Barta bounds for the even (0,2) level of charges 2 and 1 in a plane at R = 2.5

An electron in ℝ² has H = −½Δ − 2/r_A − 1/r_B in atomic units, with A and B fixed 2.5 apart. With ξ = (r_A+r_B)/2.5 and η = (r_B−r_A)/2.5, the even (0,2) state is f(ξ)g(η), where f has no node and g has 2 nodes. We enclose its energy E without any integral.

Bounds are rounded outwards (lower ones down, upper ones up). Gaps come from the printed bounds.

For E = −(8/25)p², 2r_Ar_B(H−E) acts on fg as the sum of
X = −(ξ²−1)∂² − ξ∂ + p²(ξ²−1) − 7.5ξ and Y = −(1−η²)∂² + η∂ + p²(1−η²) − 2.5η.
X's lowest eigenvalue α and Y's third β grow with p and cancel at this level, so α + β ≥ 0 at some p proves E ≥ −(8/25)p². Barta's inequality, applied between the nodes, keeps them within the ranges of Xf/f and Yg/g for trial functions with the right numbers of nodes. These ratios have poles unless Xf and Yg vanish at the nodes.

From below, take p = 2.02, t = (ξ−1)/(ξ+1) in [0,1), and f = (ξ+1)^(1.36) e^(−2.02ξ)h(t). Then Xf/f has the term (4.04×1.86 − 7.5)ξ ≥ 0.0144, and the rest is −6.1744 − 1.1696t − [t(1−t)²h″ + (0.5 − 7.36t − 1.22t²)h′]/h. Put h = exp(∫v dt) with v = 0.16. That makes the rest
−6.2544 − 0.0176t + 0.2464t² − 0.0256t³,
whose turning and end values are −6.2544 at t = 0, −6.2547 at 0.04 and −6.0512 at 1. Adding the ξ term's 0.0144, α ≥ −6.241.
Put g = (η+0.67)(η−0.86)exp(∫v dη) with v = ℓ + (η+0.67)(η−0.86)(−0.1 − 0.05η), where ℓ ≈ 0.4626 + 0.6222η has the least degree that makes Yg vanish at −0.67 and 0.86. Then Yg/g = 4.0804 − 2.5η − 4.0804η² − (1−η²)(0.9407 + 0.5161η + 0.2048η² − 0.1733η³ − 0.0588η⁴ + 0.0091η⁵ + 0.0025η⁶) + η(0.5202 + 0.6700η − 0.0905η² − 0.05η³) − (−3.1279 − 2.4679η − 2.7269η² + 0.381η³ + 0.2η⁴), the last bracket coming from differentiating the factor (η+0.67)(η−0.86). That is
6.2677 − 0.0280η + 0.0524η² + 0.2179η³ + 0.0136η⁴ − 0.1823η⁵ − 0.0613η⁶ + 0.0091η⁷ + 0.0025η⁸,
whose turning and end values are 6.2582 at η = −1, 6.2571 at −0.93, 6.2756 at −0.34, 6.2654 at 0.14, 6.3227 at 0.82 and 6.2914 at 1. So β ≥ 6.257, α + β ≥ 0.016, and E ≥ −(8/25)(2.02)² ≥ −1.306. Here and below, coefficients are shown rounded, but each step and value uses the exact ones.

From above, take p = 2.004, and f = (ξ+1)^(1.371) e^(−2.004ξ)h(t). Then Xf/f has the term (4.008×1.871 − 7.5)ξ ≤ −0.001032, and the rest is −6.1805 − 1.1941t − [t(1−t)²h″ + (0.5 − 7.274t − 1.242t²)h′]/h. Put h = exp(∫v dt) with v = 0.14. That makes the rest
−6.2505 − 0.1954t + 0.2131t² − 0.0196t³,
whose turning and end values are −6.2505 at t = 0, −6.2974 at 0.49 and −6.2524 at 1. Adding the ξ term's −0.001032, α ≤ −6.251.
Put g = (η+0.668)(η−0.859)exp(∫v dη) with v = ℓ + (η+0.668)(η−0.859)(−0.1 − 0.027η), where ℓ ≈ 0.4594 + 0.6103η has the least degree that makes Yg vanish at −0.668 and 0.859. Then Yg/g = 4.0160 − 2.5η − 4.0160η² − (1−η²)(0.9120 + 0.4769η + 0.2369η² − 0.1502η³ − 0.0258η⁴ + 0.0051η⁵ + 0.0007η⁶) + η(0.5168 + 0.6449η − 0.0948η² − 0.027η³) − (−3.1414 − 2.4606η − 2.5874η² + 0.3897η³ + 0.108η⁴)
= 6.2454 + 0.0005η − 0.1085η² + 0.1426η³ + 0.1277η⁴ − 0.1554η⁵ − 0.0266η⁶ + 0.0051η⁷ + 0.0007η⁸,
whose turning and end values are 6.2459 at η = −1, 6.1957 at −0.74, 6.2454 at 0.002, 6.2388 at 0.44, 6.2450 at 0.81 and 6.2316 at 1. So β ≤ 6.246, α + β ≤ −0.005, and E ≤ −(8/25)(2.004)² ≤ −1.2851.

At p = 2.02, α's floor −6.241 becomes −7.33 without the coefficient 0.16. At p = 2.02, β's floor 6.257 becomes 6.05 with the node −0.67 at −0.72, 5.73 with the node −0.67 at −0.62, 3.87 with the node 0.86 at 0.81, 4.42 with the node 0.86 at 0.91, 6.12 without the coefficient −0.1 and 6.17 without the coefficient −0.05. Without (ξ+1)^(1.36), Xf/f would fall like −5.48ξ and give no bound.

Tuning p, the nodes and the polynomials in the two exponents, of the listed degrees in t and η, gives these bounds on E. It starts from a fit to the finite-difference results below. The slack is how far the floors lie under α and β at the true p.
degrees | lower | upper | gap/(−E) | slack under α, β | time
0, 2 | −1.60 | −1.20 | 31% | 1, 0.1 | 80 ms
0, 3 | −1.57 | −1.26 | 24% | 1, 0.05 | 0.1 s
1, 4 | −1.2958 | −1.2871 | 0.67% | 0.002, 0.007 | 0.1 s
1, 5 | −1.2937 | −1.2894 | 0.33% | 0.002, 0.0006 | 0.1 s
2, 6 | −1.29320 | −1.29289 | 0.024% | 0.0002, 0.0005 | 0.1 s
3, 8 | −1.2929935 | −1.2929835 | 0.00077% | <10⁻⁶, 1×10⁻⁵ | 0.2 s
4, 10 | −1.29298950 | −1.29298917 | 2.6×10⁻⁵% | <10⁻⁶, <10⁻⁶ | 0.2 s

Finite differences, uncertified, give E ≈ −1.29299 and α = −β ≈ −6.253, with g vanishing at η ≈ −0.670 and 0.859.